The 2pπ level of NH⁷⁺ at R = 2.5 bohr

An electron in ℝ³ has H = −½Δ − 7/r_A − 1/r_B in atomic units, with A and B fixed 2.5 apart. In ξ = (r_A+r_B)/2.5 and η = (r_B−r_A)/2.5, 2pπ has axial angular momentum m = 1, no node in ξ and no node in η. We enclose the 2pπ eigenvalue E.

Bounds are rounded outwards (lower ones down, upper ones up). Gaps and percentages come from the printed numbers, unless stated otherwise.

At R = 0 the level is the 2p state of charge 8, at −8. At large R, 2pπ becomes A's n = 2 parabolic state with n₁ = 0, n₂ = 0, at −49/8. The multipole series −49/8 − 1/R + 6/(49R³) estimates −6.51716, without proof.

With E = −(8/25)p², 2r_Ar_B(H−E) splits into
X = −∂(ξ²−1)∂ + 1/(ξ²−1) + p²(ξ²−1) − 20ξ on ξ > 1 and Y = −∂(1−η²)∂ + 1/(1−η²) + p²(1−η²) − 15η on |η| < 1.
Let α be X's lowest eigenvalue, and β Y's lowest. Both grow with p, and they cancel at the p of 2pπ. So any p and λ with α ≥ λ ≥ −β prove E ≥ −(8/25)p², and the reverse inequalities prove the reverse.

For a lower bound take p = 4.57 and λ = −4.2, and put ν = 20/2p = 1000/457 and x = 9.14(ξ−1). Expand in Laguerre functions, f = √x e^(−x/2) Σ cₖLₖ⁽¹⁾(x), whose squared norms go as the binomials C(k+1,1). X is the diagonal 18.28(k+1) − ν(ν−1) − 20, plus D†D with D = x d/dx + x/2 − 543/457, minus 4.57/(x+18.28). D†D is a sum of squares that link neighbouring k. The last term is −1/4 plus more squares, since f²x/(x+18.28) is the minimum of (f−d)² + xd²/18.28 over a second series d with coefficients dₖ. Dropping the squares that reach k ≥ 2 can only lower X + 4.2. It leaves a diagonal tail ≥ 36.1 and this form, exact in the proof and rounded here:
−0.3700c₀² + 35.82c₁² + (0.6882c₀ + 2c₁)² + 0.25(c₀ − d₀)² + 0.5(c₁ − d₁)² + 0.02735(d₀ − d₁)².
Gaussian elimination, here and below on the exact form, gives the pivots 0.277 (d₀), 0.128 (c₀), 0.520 (d₁), 25.4 (c₁). Each negative one counts an eigenvalue under λ, and with no negative pivot, α ≥ −4.2.

On series Σ (2l+1)uₗPₗ⁽¹⁾(η) of associated Legendre functions, Y − 4.2 has the form Σ C(l+1,2)[(2l+1)(l²+l−19.2)uₗ² + 15(l+2)(uₗ−uₗ₊₁)² + 20.8849(l+2)(l+3)(uₗ−uₗ₊₂)²/(2l+3)]. Dropping the squares that reach l ≥ 7 leaves a tail ≥ 36.8 and this symmetric 6×6 band matrix:
l | diagonal | to l+1 | to l+2 | pivot
1 | 43.52 | −45 | −50.12 | 43.5
2 | 206.0 | −180 | −179.0 | 159
3 | 795.4 | −450 | −417.7 | 401
4 | 2398 | −900 | −797.4 | 939
5 | 4675 | −1575 | – | 1373
6 | 8597 | – | – | 1505
With no negative pivot, β ≥ 4.2 and E ≥ −(8/25)(4.57)² ≥ −6.69.

For an upper bound keep every square, but set the coefficients with k ≥ 2 or l ≥ 7 to zero, which can only raise α and β. At p = 4.5, λ = −4.4 and ν = 20/9, X + 4.4 gives
−0.5660c₀² + 34.87c₁² + (0.7222c₀ + 2c₁)² + 2(−0.2778c₁)² + 0.25(c₀ − d₀)² + 0.5(c₁ − d₁)² + 0.02778(d₀ − d₁)² + 0.08333d₁²,
which is about −0.017 at (d₀, c₀, d₁, c₁) = (1, 1, 0, 0), so α < −4.4. Y − 4.4 gives Σ C(l+1,2)[(2l+1)(l²+l−19.4)uₗ² + 15(l+2)(uₗ−uₗ₊₁)² + 20.25(l+2)(l+3)(uₗ−uₗ₊₂)²/(2l+3)], which is about −935 at (u₁, u₂, u₃, u₄, u₅, u₆) = (100, 60, 30, 12, 4, 1). So β < 4.4 and E < −6.48.

Keeping N Laguerre and L Legendre terms, and tuning p, gives these bounds on E. The spreads are the distances between the two bounds on α, and on β, at the true p.
N | L | α spread | β spread | lower | upper | gap/(−E) | time
0 | 0 | – | – | −22.5 | none | – | 6 ms
2 | 2 | 0.0002 | 21 | −18.6 | −4.8 | 212% | 7 ms
2 | 4 | 0.0002 | 6 | −9.79 | −6.27 | 54% | 7 ms
2 | 6 | 0.0002 | 0.3 | −6.63 | −6.50 | 2.0% | 8 ms
2 | 8 | 0.0002 | 0.004 | −6.5193 | −6.5178 | 0.023% | 9 ms
2 | 10 | 0.0002 | 2×10⁻⁵ | −6.517990 | −6.517906 | 0.0013% | 9 ms
3 | 10 | 1×10⁻⁶ | 2×10⁻⁵ | −6.5179235 | −6.5179163 | 0.00011% | 10 ms
3 | 12 | 1×10⁻⁶ | 4×10⁻⁸ | −6.51791708 | −6.51791665 | 6.6×10⁻⁶% | 10 ms
The first row, with no squares, solves 4p + 10/p − 100/p² = 33.25. With long cuts but one whole group of squares omitted, the bound is −13.2 without p²(1−η²) (103% too low), −7.83 without 15(1−η) (20% too low), −6.67 without D†D (2.3% too low) and −6.5268 without the differences of the dₖ (0.14% too low). The estimate −6.51716 was 0.012% too high.

Uncertified, the eigenfunctions of X and Y for 2pπ have ⟨ξ⟩ = 1.238, ⟨ξ²⟩ = 1.561, ⟨η⟩ = 0.784 and ⟨η²⟩ = 0.637. So ⟨1/r_A⟩ = (4/5)(1.238 + 0.784)/(1.561 − 0.637) = 1.75, ⟨1/r_B⟩ = (4/5)(1.238 − 0.784)/(1.561 − 0.637) = 0.393. Their unrounded values give ⟨−½Δ⟩ = 6.14 and, by the virial theorem, dE/dR = 0.15.

Changing the number of ξ nodes from 0, cuts that reach a gap of 0.01% before rounding give:
level | ξ, η nodes | p | N | L | E
2pπ | 0, 0 | 4.5 | 2 | 9 | [−6.5181, −6.5179]
3pπ | 1, 0 | 3.1 | 3 | 8 | [−3.0258, −3.0255]
4pπ | 2, 0 | 2.3 | 4 | 7 | [−1.7571, −1.7568]
5pπ | 3, 0 | 1.9 | 5 | 7 | [−1.1500, −1.1498]
6pπ | 4, 0 | 1.6 | 8 | 6 | [−0.81161, −0.81155]
Written as −64/(2(n−δ)²), their midpoints have the quantum defects δ ≈ −0.216, −0.252, −0.268, −0.275 and −0.279.